A metal ion with 18 nuclei, in a field

An electron spin 1/2 has H = 300 Sᶻ + Σ A S·I (model values, MHz) with 1 × ⁵⁹Co (I = 7/2, A = 50), 4 × ¹H (I = 1/2, A = 30), 2 × ¹⁹F (I = 1/2, A = 12), 4 × ¹⁹F (I = 1/2, A = 10), 1 × ¹⁴N (I = 1, A = 8) and 6 × ¹H (I = 1/2, A = 1). Bound the lowest energy E at M = Sᶻ + Σ Iᶻ = −5, 0 and 9.

Bounds are rounded outwards (lower ones down, upper ones up), and the pieces' minima and the coefficients in Hψ/ψ are rounded down. Gains and percentages come from the printed bounds.

A star of bonds has no sign problem, so by Perron–Frobenius each group's total spin K is maximal in the lowest state, K = (7/2, 2, 1, 2, 1, 3). Give each a piece A S·K + βSᶻ − μm, with m = Sᶻ + Kᶻ. These sum to H − μM if Σβ = 300 + 5μ, and then E ≥ μM + the sum of their minima. Their lower Breit–Rabi levels are −A/4 − μm − ½√(A²(K+½)² + 2Aβm + β²), or AK/2 ± β/2 − μm in the stretched states m = ±(K+½). With μ = 0, β = (135, 84, 30, 28, 20, 3) gives E ≥ −169.603 − 78.636 − 22.900 − 26.212 − 15.267 − 3.261 = −315.879 at every M.

Barta's bound is E ≥ min Hψ/ψ for any ψ > 0, with the off-diagonal elements made negative. View a group as 2K qubits with n up, and take ψ = Π zⁿ. To the diagonal energy, flip-flops add −Σ|A|z(2K − n)/2 with the electron up, and −Σ|A|n/(2z) with it down.

M = −5. The basis state Sᶻ = −1/2, Kᶻ = (7/2, −1, −1, −2, −1, −3) gives E ≤ −(300 + 50×7/2 − 30×1 − 12×1 − 10×2 − 8×1 − 1×3)/2 = −201. With μ = −11.5 the minima are:
  A = 50, β = 125.5, at m = 1: −12.5 + 11.5 − ½√(200² + 12550 + 125.5²) ≥ −131.672
  A = 30, β = 87.1, at m = −1/2: −7.5 − 5.75 − ½√(75² − 2613 + 87.1²) ≥ −64.725
  A = 12, β = 13.6, at m = −3/2 (stretched): 6 − 6.8 − 17.25 ≥ −18.050
  A = 10, β = 23.9, at m = −5/2 (stretched): 10 − 11.95 − 28.75 ≥ −30.700
  A = 8, β = 0.8, at m = −3/2 (stretched): 4 − 0.4 − 17.25 ≥ −13.650
  A = 1, β = −8.4, at m = −5/2: −0.25 − 28.75 − ½√(3.5² + 42 + 8.4²) ≥ −34.586
So E ≥ −131.672 − 64.725 − 18.050 − 30.700 − 13.650 − 34.586 + 57.5 = −235.883. With z = (1.65, 0.792, 0.215, 0.173, 0.134, 1), Hψ/ψ is at least:
  electron up, Σn = 7: −335.382 + 66.25n₁ + 26.88n₂ + 7.29n₃ + 5.865n₄ + 4.536n₅ + n₆, least at (0, 0, 0, 0, 1, 6): −324.846
  electron down, Σn = 8: −11 − 40.152n₁ − 33.94n₂ − 33.907n₃ − 33.902n₄ − 33.851n₅ − n₆, least at (7, 1, 0, 0, 0, 0): −326.004
So E ≥ −326.004 by Barta. Diagonalizing 1192 states certifies [−225.035, −225.034], with ⟨Kᶻ⟩ ≈ (2.18, 0.04, −0.93, −1.91, −0.98, −3.00).

M = 0. The basis state Sᶻ = −1/2, Kᶻ = (7/2, 2, 1, −2, −1, −3) gives E ≤ −(300 + 50×7/2 + 30×2 + 12×1 − 10×2 − 8×1 − 1×3)/2 = −258. With μ = −7 the minima are:
  A = 50, β = 99, at m = 3: −12.5 + 21 − ½√(200² + 29700 + 99²) ≥ −132.480
  A = 30, β = 67.9, at m = 3/2: −7.5 + 10.5 − ½√(75² + 6111 + 67.9²) ≥ −60.927
  A = 12, β = 37.9, at m = −1/2: −3 − 3.5 − ½√(18² − 454.8 + 37.9²) ≥ −24.567
  A = 10, β = 52.3, at m = −3/2: −2.5 − 10.5 − ½√(25² − 1569 + 52.3²) ≥ −34.162
  A = 8, β = 11.7, at m = −3/2 (stretched): 4 − 5.85 − 10.5 ≥ −12.350
  A = 1, β = −3.8, at m = −5/2: −0.25 − 17.5 − ½√(3.5² + 19 + 3.8²) ≥ −21.130
So E ≥ −132.480 − 60.927 − 24.567 − 34.162 − 12.350 − 21.130 = −285.616. With z = (1.8, 1.8, 1.8, 1.1, 1, 1), Hψ/ψ is at least:
  electron up, Σn = 12: −466.6 + 70n₁ + 42n₂ + 16.8n₃ + 10.5n₄ + 8n₅ + n₆, least at (0, 0, 0, 4, 2, 6): −402.6
  electron down, Σn = 13: −11 − 38.889n₁ − 23.334n₂ − 9.334n₃ − 9.546n₄ − 8n₅ − n₆, least at (7, 4, 0, 2, 0, 0): −395.651
So E ≥ −402.6 by Barta. Diagonalizing 2506 states certifies [−269.304, −269.303], with ⟨Kᶻ⟩ ≈ (3.41, 1.94, 0.58, −1.51, −0.94, −3.00).

M = 9. The basis state Sᶻ = −1/2, Kᶻ = (7/2, 2, 1, 2, 1, 0) gives E ≤ −(300 + 50×7/2 + 30×2 + 12×1 + 10×2 + 8×1)/2 = −287.5. With μ = −0.5 the minima are:
  A = 50, β = 130, at m = 3: −12.5 + 1.5 − ½√(200² + 39000 + 130²) ≥ −165.839
  A = 30, β = 82, at m = 3/2: −7.5 + 0.75 − ½√(75² + 7380 + 82²) ≥ −76.980
  A = 12, β = 30, at m = 1/2: −3 + 0.25 − ½√(18² + 360 + 30²) ≥ −22.650
  A = 10, β = 28, at m = 3/2: −2.5 + 0.75 − ½√(25² + 840 + 28²) ≥ −25.462
  A = 8, β = 19.5, at m = 1/2: −2 + 0.25 − ½√(12² + 156 + 19.5²) ≥ −14.791
  A = 1, β = 8, at m = −1/2: −0.25 − 0.25 − ½√(3.5² − 8 + 8²) ≥ −4.631
So E ≥ −165.839 − 76.980 − 22.650 − 25.462 − 14.791 − 4.631 − 4.5 = −314.853. With z = (5.18, 9.3, 24.8, 29.9, 37.6, 308), Hψ/ψ is at least:
  electron up, Σn = 21: −3573.9 + 154.5n₁ + 154.5n₂ + 154.8n₃ + 154.5n₄ + 154.4n₅ + 154.5n₆, least at (7, 4, 0, 4, 2, 4): −329.6
  electron down, Σn = 22: −11 − 29.827n₁ − 16.613n₂ − 6.242n₃ − 5.168n₄ − 4.107n₅ − 0.502n₆, least at (7, 4, 2, 4, 2, 3): −329.117
So E ≥ −329.6 by Barta. Diagonalizing 168 states certifies [−297.2577, −297.2576], with ⟨Kᶻ⟩ ≈ (3.49, 2.00, 1.00, 2.00, 1.00, 0.001).

Each bound's distance from the upper end of E's enclosure, relative to that end's gain below the basis state. The last two bounds optimize a log ψ that is quadratic in the n's:
M | gain | pieces | Barta | quadratic, lower | quadratic, upper
−5 | 24.034 | 45% | 420% | −227.56 (11%) | −224.980 (0.22%)
0 | 11.303 | 144% | 1179% | −275.48 (55%) | −269.234 (0.61%)
9 | 9.7576 | 180% | 331% | −297.65 (4.0%) | −297.2573 (<0.01%)